Casimir bounds for Mn₁₂ as a cubane inside an eight-membered ring

Sites 1, 2, 3, 4 are Mn³⁺ (s = 2); sites 5, 7, 9, 11 are Mn²⁺ (s = 5/2); sites 6, 8, 10, 12 are Mn⁴⁺ (s = 3/2). H = Σ J Sᵢ·Sⱼ over 26 bonds (model values, cm⁻¹):
J = 60 on 1–6, 1–12, 2–6, 2–8, 3–8, 3–10, 4–10, 4–12
J = 8 on 5–6, 5–12, 6–7, 7–8, 8–9, 9–10, 10–11, 11–12
J = −8 on 1–3, 2–4
J = 6 on 1–2, 1–4, 1–5, 2–3, 2–7, 3–4, 3–9, 4–11
Bound E₀, the lowest of its 2.1×10⁸ energies, by splitting H into solvable pieces.

Bounds are rounded outwards (lower ones down, upper ones up). Gaps, the slack and its shares come from the printed numbers.

If H is a sum of pieces, E₀ is at least the sum of their lowest eigenvalues. S(A) sums the spins on the sites A, so S(A)² = Σ s(s+1) + 2Σ Sᵢ·Sⱼ. Two such spins of sizes a and b, coupled to c (written a ⊗ b → c), have S(A)·S(B) = [c(c+1) − a(a+1) − b(b+1)]/2. Images are under the 8 symmetries generated by (2 4)(6 12)(7 11)(8 10) and (1 2)(3 4)(5 7)(8 12)(9 11).

Minimizing each bond, E₀ ≥ −4×6×2×(2 + 1) − 2×8×2×2 − 4×6×2×(5/2 + 1) − 8×60×(3/2)×(2 + 1) − 8×8×(3/2)×(5/2 + 1) = −2872. That would need S₁·S(2,4,5,6,12) = −2×6 − 7 − 2×4.5 = −28, below its minimum −21.

A star is a site with some of its neighbours. A linear program shares the couplings among stars:
  3 S₁·S(2,5,6,12) ≥ −3×2×(15/2 + 1) = −51 [8 images]
  8 S₆·S(1,2,5,7) ≥ −8×(3/2)×(9 + 1) = −120; likewise S₈·S(2,3,7,9), S₁₀·S(3,4,9,11) and S₁₂·S(1,4,5,11)
  46 S₆·S(1,2) ≥ −46×(3/2)×(4 + 1) = −345; likewise S₈·S(2,3), S₁₀·S(3,4) and S₁₂·S(1,4)
  −8 S₁·S₃ ≥ −8×2×2 = −32; likewise S₂·S₄
Pairs in several pieces get their full J: 2×3 = 6 on 1–2, 1–5; 46 + 8 + 2×3 = 60 on 1–6 (and pairs equivalent by symmetry). So E₀ ≥ −8×51 − 4×120 − 4×345 − 2×32 = −2332. No weights do better: ⟨Sᵢ·Sⱼ⟩ = −4 on 1–2; 4 on 1–3; −5.5 on 1–5; −3.75 on 1–6, 5–6 (and images) obeys all such inequalities at this energy. But it makes S(1,2,6)² = 15.75 + 2×(−4 − 2×3.75) = −7.25, below its minimum 0.75.

Adding triangles and tetrahedra:
  5 S₆·S(1,2,5,7) ≥ −5×(3/2)×(9 + 1) = −75; likewise S₈·S(2,3,7,9), S₁₀·S(3,4,9,11) and S₁₂·S(1,4,5,11)
  3 S(1,2,6)² ≥ 3×(1/2)×(3/2) = 2.25; likewise S(1,4,12)², S(2,3,8)² and S(3,4,10)²
  1.5 S(1,5,6)² ≥ 0 [8 images]
  46 S₆·S(1,2) ≥ −46×(3/2)×(4 + 1) = −345; likewise S₈·S(2,3), S₁₀·S(3,4) and S₁₂·S(1,4)
  −8 S₁·S₃ ≥ −8×2×2 = −32; likewise S₂·S₄
Pairs in several pieces get their full J: 2×3 = 6 on 1–5; 46 + 6 + 5 + 3 = 60 on 1–6; 5 + 3 = 8 on 5–6 (and pairs equivalent by symmetry). Subtract the squares' s(s+1) terms, 24×3.75 + 36×6 + 12×8.75 = 411. So E₀ ≥ −4×75 + 4×2.25 − 4×345 − 2×32 − 411 = −2146. Bicliques such as S(1,2)·S(3,4,6) gain nothing.

S(A)², S(B)² and S(A)·S(B) commute, so mixed pieces are solvable too, bonded or not:
  −2 S(1,3)·S(2,7) − 2 S(1,3)² + S(2,7)² is least at 4 ⊗ 7/2 → 15/2: −2×14 − 2×20 + 15.75 = −52.25 [4 images]
  8 S₆·S(1,2,5) + S(1,2,5)² is least at 3/2 ⊗ 11/2 → 4: 8×(−9.75) + 35.75 = −42.25 [8 images]
  44 S₆·S(1,2) + 3 S(1,2)² is least at 3/2 ⊗ 4 → 5/2: 44×(−7.5) + 3×20 = −270 [4 images]
Pairs in several pieces get their full J: 6 + 2×2 − 2×2 = 6 on 1–2; −2×4 = −8 on 1–3; 3×2 = 6 on 1–5; 44 + 2×8 = 60 on 1–6; 2 − 2 = 0 on 1–7 (and pairs equivalent by symmetry). Subtract the squares' s(s+1) terms, 28×6 + 12×8.75 = 273. So E₀ ≥ −4×52.25 − 8×42.25 − 4×270 − 273 = −1900.

Any state's mean energy bounds E₀ from above. A collinear state with 6, 8, 10, 12 down frustrates 1–2, 1–4, 1–5, 2–3, 2–7, 3–4, 3–9, 4–11 and gives −8×180 − 2×32 − 8×30 + 4×24 + 4×30 = −1528. In a coupled state Sᵢ acts as gᵢS(A) (projection theorem), with g = 1 at first. Joining A to B adds the energy K times the product S(A)·S(B), where K = Σ J gᵢgⱼ over the bonds between them:
  Align S(1,4) to 4: g = 1/2, inner bonds 6×4 = 24.
  Align S(5,7,9,11) to 10: g = 1/4.
  Align S(8,10) to 3: g = 1/2.
  S(1,4) with S₁₂, 4 ⊗ 3/2 → 5/2: product (8.75 − 20 − 3.75)/2 = −7.5, K = 2×60×(1/2) = 60, energy −450; g scales by (20 − 7.5)/8.75 = 10/7 and −3/7.
  S(1,4,12) with S₂, 5/2 ⊗ 2 → 9/2: product (24.75 − 8.75 − 6)/2 = 5, K = 6×(5/7) − 8×(5/7) = −10/7, energy −50/7; g scales by (8.75 + 5)/24.75 = 5/9 and 4/9.
  S(1,2,4,12) with S₆, 9/2 ⊗ 3/2 → 3: product (12 − 24.75 − 3.75)/2 = −8.25, K = 60×(25/63) + 60×(4/9) = 1060/21, energy −2915/7; g scales by (24.75 − 8.25)/12 = 11/8 and −3/8.
  S(1,2,4,6,12) with S₃, 3 ⊗ 2 → 5: product (30 − 12 − 6)/2 = 6, K = −8×(275/504) + 6×(11/18) + 6×(275/504) = 649/252, energy 649/42; g scales by (12 + 6)/30 = 3/5 and 2/5.
  S(1,2,3,4,6,12) with S(8,10), 5 ⊗ 3 → 2: product (6 − 30 − 12)/2 = −18, K = 60×(11/30)×(1/2) + 2×60×(2/5)×(1/2) + 60×(55/168)×(1/2) = 1255/28, energy −11295/14; g scales by (30 − 18)/6 = 2 and −1.
  S(1,2,3,4,6,8,10,12) with S(5,7,9,11), 2 ⊗ 10 → 12: product (156 − 6 − 110)/2 = 20, K = 2×6×(1/4)×(55/84) + 6×(1/4)×(11/15) + 6×(1/4)×(4/5) + 2×8×(−9/20)×(1/4) + 4×8×(−1/2)×(1/4) + 2×8×(−11/28)×(1/4) = −87/28, energy −435/7.
So E₀ ≤ 24 − 450 − 50/7 − 2915/7 + 649/42 − 11295/14 − 435/7 = −35764/21, with S = 12.

method | certified E₀ | relative gap to −1799.2
26 bonds | ≥ −2872.0 | 60%
+ 288 stars | ≥ −2332.0 | 30%
+ 17 triangles and tetrahedra | ≥ −2146.0 | 19%
+ 27 bicliques | ≥ −2146.0 | 19%
16 pieces as above | ≥ −1900.0 | 5.6%
best mixed pieces found on pairs, ≤ 6 connected sites, stars or bicliques (0.6 s) | ≥ −1895.9 | 5.4%
SDP, ⟨O†O⟩ ≥ 0 for O linear in the spins (13 moments, <0.1 s) | ≥ −2421.6 | 35%
SDP, O quadratic (330 moments, 0.5 s) | ≥ −1805.3 | 0.34%
collinear | ≤ −1528.0 | 15%
coupled | ≤ −1703.0 | 5.3%
matrix-product state (80 multiplets kept, S = 12, 4 s) | ≤ −1799.2 | 0

Uncertified ⟨Sᵢ·Sⱼ⟩, averaged over images, in the matrix-product state (coupled state in brackets): 3.69 (3.63) on 1–2, 3.40 (3.42) on 1–3, 4.44 (3.55) on 1–5, −3.61 (−3.49) on 1–6, −3.24 (−2.30) on 5–6. The last split's slack, −1799.2 + 1900 = 100.8, divides among its pieces by how far their means in that state (from unrounded correlations) exceed their minima:
piece | mean | minimum | share with images
44 S₆·S(1,2) + 3 S(1,2)² | −259.5 | −270 | 42%
8 S₆·S(1,2,5) + S(1,2,5)² | −37.9 | −42.25 | 35%
−2 S(1,3)·S(2,7) − 2 S(1,3)² + S(2,7)² | −46.3 | −52.25 | 24%
Rounding makes the shares total 101%.